Temple and Schur bounds for Mn₂Fe as a triangle

Site 1 is Fe³⁺ (s = 5/2); sites 2, 3 are Mn³⁺ (s = 2). H = Σ J Sᵢ·Sⱼ over 3 bonds (model values, cm⁻¹):
J = 16 on 2–3
J = 12 on 1–3
J = 8 on 1–2
Bound E(S), the lowest energy of total spin S, and find the ground state's spin.

Bounds are rounded outwards (lower ones down, upper ones up), and the squared elements w and the terms of Schur's sum are rounded up. Errors and differences come from the printed numbers.

With S(…) summing spins, H is H₀ = 8 S₁·S₂ + 12 S(1,2)·S₃ plus V = 4 S₂·S₃. If S(1,2) has spin a, H₀ has Kambe's levels ε = −2 a(a+1) + 6 S(S+1) − 95. Also 4 S₂·S₃ ≥ −4×2×(2 + 1) = −24.

By Weyl, a sector's nth level is at least its nth ε − 24; ρ is this bound for n = 2. Its first Kambe state has ⟨H⟩ = η ≥ E, where each bond of V adds J × projection factors × the dot product of the groups it joins. V's squared elements w to other states follow from 6j symbols, and only nonzero ones are listed. Temple gives E ≥ η − Σw/(ρ − η) if η < ρ. The Schur complement gives E ≥ L if L < ρ and Σ w/(ε − 24 − L) ≤ η − L.

S = 3/2, 4 multiplets: a = 7/2 at ε = −104, 5/2 at −90, 3/2 at −80, 1/2 at −74.
  η = −104 + 4×(26/63)×(−9) = −832/7, between −118.858 and −118.857, and ρ = −114.
  To a = 5/2 at −90: w = 4²×108/49 < 35.27
  Temple: E ≥ −118.858 − 35.27/4.857 ≥ −126.12.
  Schur: L = −122.85 works, as 35.27/8.85 ≤ 3.986 ≤ 3.992.

S = 1/2, 2 multiplets: a = 5/2 at ε = −108, 3/2 at −98.
  η = −108 + 4×(12/35)×(−7) = −117.6, and ρ = −122.
  To a = 3/2 at −98: w = 4²×36/25 = 23.04
  Temple fails, as η ≥ ρ.
  Schur: L = −125.09 works, as 23.04/3.09 ≤ 7.457 ≤ 7.49.

Diagonalization certifies −120.5508 ≤ E(3/2) ≤ −120.5507. Errors from that upper end, relative to η − E ≈ −118.857 + 120.5507 = 1.6937, with Schur and Ritz keeping the lowest Kambe states exactly:
  Weyl: ≥ −128 (440%)
  Temple: ≥ −126.12 (329%)
  1 state: ≥ −122.85 (136%), ≤ −118.857 (100%)
  2 states: ≥ −120.78 (14%), ≤ −120.39 (9.5%)
  3 states: ≥ −120.565 (0.84%), ≤ −120.5421 (0.51%)
Second-order perturbation theory, −118.857 − 35.27/14 ≈ −121.38, is too low by 49% of η − E.

For other spins Weyl gives E(5/2) ≥ −116 from a = 9/2, E(7/2) ≥ −74 from a = 9/2, E(9/2) ≥ −20 from a = 9/2, and no less for the rest. That leaves S = 1/2 and 3/2 open. With every sector diagonalized, E(3/2) ≤ −120.5507 and any other spin has E ≥ −118.849, so 3/2 is lowest, by at least 1.7017 cm⁻¹.